Critical couplings of the well r³/(1 + r)⁷, from Birman–Schwinger traces

In the continuum in three dimensions, H = −∇² − g v(r) (ħ = 1, mass ½), with v(r) = r³/(1 + r)⁷. Bound states with ℓ = 0 appear at couplings g₁ < g₂ < …. Bound the first two from the sums Tₙ = Σⱼ gⱼ⁻ⁿ, then repeat for v multiplied by 1/(1 + r)² and for v multiplied by r/(1 + r).

Bounds are rounded outwards (lower ones down, upper ones up). Percentages come from the printed numbers.

At zero energy the reduced radial function obeys f″ = −g v f. Starting from f(∞) = 1, it is regular when the Jost function D(g), its value at r = 0, vanishes. With y = 1 + r and f = Σ(−g)ⁿfₙ, f₀ = 1, the step from v fₙ to fₙ₊₁ turns y^(−p) into y^(2−p)/((p − 1)(p − 2)). With D = Σ(−g)ⁿdₙ:

v f₀ = 1/y⁴ − 3/y⁵ + 3/y⁶ − 1/y⁷
f₁ = 1/(6y²) − 1/(4y³) + 3/(20y⁴) − 1/(30y⁵)
d₁ = 1/6 − 1/4 + 3/20 − 1/30 = 1/30 ≈ 0.03333333
v f₁ = 1/(6y⁶) − 3/(4y⁷) + 7/(5y⁸) − 7/(5y⁹) + 4/(5y¹⁰) − 1/(4y¹¹) + 1/(30y¹²)
f₂ = 1/(120y⁴) − 1/(40y⁵) + 1/(30y⁶) − 1/(40y⁷) + 1/(90y⁸) − 1/(360y⁹) + 1/(3300y¹⁰)
d₂ = 1/120 − 1/40 + 1/30 − 1/40 + 1/90 − 1/360 + 1/3300 = 1/3300 ≈ 0.0003030303
v f₂ = 1/(120y⁸) − 1/(20y⁹) + 2/(15y¹⁰) − 5/(24y¹¹) + 19/(90y¹²) − 13/(90y¹³) + 221/(3300y¹⁴) − 403/(19800y¹⁵) + 73/(19800y¹⁶) − 1/(3300y¹⁷)
f₃ = 1/(5040y⁶) − 1/(1120y⁷) + 1/(540y⁸) − 1/(432y⁹) + 19/(9900y¹⁰) − 13/(11880y¹¹) + 17/(39600y¹²) − 31/(277200y¹³) + 73/(4158000y¹⁴) − 1/(792000y¹⁵)
d₃ = 1/792000 ≈ 1.262626×10⁻⁶
d₄ = 1/332640000, d₅ = 1/216216000000, d₆ = 1/201080880000000

Decimals are shown rounded, and later steps use unrounded values. D is the determinant Π(1 − g/gⱼ) of a positive kernel, so T₁ = d₁, T₂ = d₁T₁ − 2d₂, and so on by Newton's identities:

T₂ = 1/900 − 1/1650 = 1/1980 ≈ 0.0005050505
T₃ = 1/59400 − 1/99000 + 1/264000 = 1/95040 ≈ 0.00001052189
T₄ = 1/2851200 − 1/6534000 + 1/23760000 − 1/83160000 = 1/4390848 ≈ 2.277464×10⁻⁷
T₅ ≈ 4.963704×10⁻⁹, T₆ ≈ 1.083340×10⁻¹⁰

Positivity means Tₙ^(−1/n) < g₁ < Tₙ₋₁/Tₙ. By Bonferroni's inequalities, the first zero of D cut off at order n is a lower bound for odd n and an upper one for even n. A validated node count gives 45.801518 < g₁ < 45.801519, and brackets give each printed bound's relative error, from the middle of that interval.

n | Tₙ^(−1/n) | Tₙ₋₁/Tₙ | zero at order n
1 | 30.0 (34%) | none | 30.0 (34%)
2 | 44.4 (3.1%) | 66.0 (44%) | none
3 | 45.63 (0.37%) | 48.0 (4.8%) | 44.89 (2.0%)
4 | 45.775 (0.058%) | 46.20 (0.87%) | 45.874 (0.16%)
5 | 45.7971 (0.0096%) | 45.883 (0.18%) | 45.7979 (0.0079%)
6 | 45.80074 (0.0017%) | 45.819 (0.038%) | 45.80165 (0.00029%)

Four traces also define a 2×2 Ritz problem, (T₁ − gT₂)(T₃ − gT₄) = (T₂ − gT₃)², or g² − 528g + 22176 = 0. Its roots G₁ ≈ 46.009 and G₂ ≈ 481.99 give g₁ ≤ 46.01, 1.9 times closer than T₃/T₄, and g₂ ≤ 482. Taking G₂⁻⁴ ≈ 1.85×10⁻¹¹ out of T₄ raises that trace's bound from 45.77592 to g₁ ≥ 45.77685, which removes 3.6% of its error. Taking G₁⁻² ≈ 0.00047240 out of T₂ gives g₂ ≥ 175, which is 18% below the node count's g₂ ≈ 212.41.

For v multiplied by 1/(1 + r)²:
v f₀ = 1/y⁶ − 3/y⁷ + 3/y⁸ − 1/y⁹
f₁ = 1/(20y⁴) − 1/(10y⁵) + 1/(14y⁶) − 1/(56y⁷)
d₁ = 1/20 − 1/10 + 1/14 − 1/56 = 1/280 ≈ 0.003571429
v f₁ = 1/(20y¹⁰) − 1/(4y¹¹) + 73/(140y¹²) − 163/(280y¹³) + 103/(280y¹⁴) − 1/(8y¹⁵) + 1/(56y¹⁶)
f₂ = 1/(1440y⁸) − 1/(360y⁹) + 73/(15400y¹⁰) − 163/(36960y¹¹) + 103/(43680y¹²) − 1/(1456y¹³) + 1/(11760y¹⁴)
d₂ = 1/1440 − 1/360 + 73/15400 − 163/36960 + 103/43680 − 1/1456 + 1/11760 = 17/5605600 ≈ 3.032682×10⁻⁶
d₃ ≈ 1.127540×10⁻⁹, d₄ ≈ 2.341674×10⁻¹³
T₂ = 1/78400 − 17/2802800 = 3/448448 ≈ 6.689739×10⁻⁶
T₃ = 3/125565440 − 17/1569568000 + 7717/2281367088000 ≈ 1.644354×10⁻⁸
T₄ ≈ 5.872693×10⁻¹¹ − 2.028785×10⁻¹¹ + 4.026930×10⁻¹² − 9.366697×10⁻¹³ ≈ 4.152934×10⁻¹¹
Then g² − 5156.638g + 1880686 = 0, so 393.927 ≤ g₁ ≤ 394.97 and, from T₂, 1892 ≤ g₂ ≤ 4762.

For v multiplied by r/(1 + r):
v f₀ = 1/y⁴ − 4/y⁵ + 6/y⁶ − 4/y⁷ + 1/y⁸
f₁ = 1/(6y²) − 1/(3y³) + 3/(10y⁴) − 2/(15y⁵) + 1/(42y⁶)
d₁ = 1/6 − 1/3 + 3/10 − 2/15 + 1/42 = 1/42 ≈ 0.02380952
v f₁ = 1/(6y⁶) − 1/y⁷ + 79/(30y⁸) − 4/y⁹ + 27/(7y¹⁰) − 17/(7y¹¹) + 41/(42y¹²) − 8/(35y¹³) + 1/(42y¹⁴)
f₂ = 1/(120y⁴) − 1/(30y⁵) + 79/(1260y⁶) − 1/(14y⁷) + 3/(56y⁸) − 17/(630y⁹) + 41/(4620y¹⁰) − 2/(1155y¹¹) + 1/(6552y¹²)
d₂ = 1/6552 ≈ 0.0001526252
v f₂ = 1/(120y⁸) − 1/(15y⁹) + 31/(126y¹⁰) − 5/(9y¹¹) + 6/(7y¹²) − 601/(630y¹³) + 10903/(13860y¹⁴) − 16/(33y¹⁵) + 571/(2574y¹⁶) − 662/(9009y¹⁷) + 251/(15015y¹⁸) − 211/(90090y¹⁹) + 1/(6552y²⁰)
f₃ = 1/(5040y⁶) − 1/(840y⁷) + 31/(9072y⁸) − 1/(162y⁹) + 3/(385y¹⁰) − 601/(83160y¹¹) + 10903/(2162160y¹²) − 8/(3003y¹³) + 571/(540540y¹⁴) − 331/(1081080y¹⁵) + 251/(4084080y¹⁶) − 211/(27567540y¹⁷) + 1/(2240784y¹⁸)
d₃ = 1/2240784 ≈ 4.462724×10⁻⁷
d₄ = 1/1344470400
T₂ = 1/1764 − 1/3276 = 1/3822 ≈ 0.0002616431
T₃ = 1/160524 − 1/275184 + 1/746928 = 1/254163 ≈ 3.934483×10⁻⁶
T₄ = 1/10674846 − 1/25041744 + 1/94112928 − 1/336117600 = 71/1156441650 ≈ 6.139523×10⁻⁸
Then g² − 741g + 43225 = 0, so 63.529 ≤ g₁ ≤ 63.84 and, from T₂, 248 ≤ g₂ ≤ 678.

In these two cases node counts give g₁ ≈ 394.020 and 63.561, and g₂ ≈ 2236.3 and 300.52, so g₂/g₁ goes from 4.64 to 5.68 and 4.73. Bargmann's 1/T₁ now falls short of g₁ by 29% and 34%, and T₂^(−1/2) by 1.9% and 2.7%.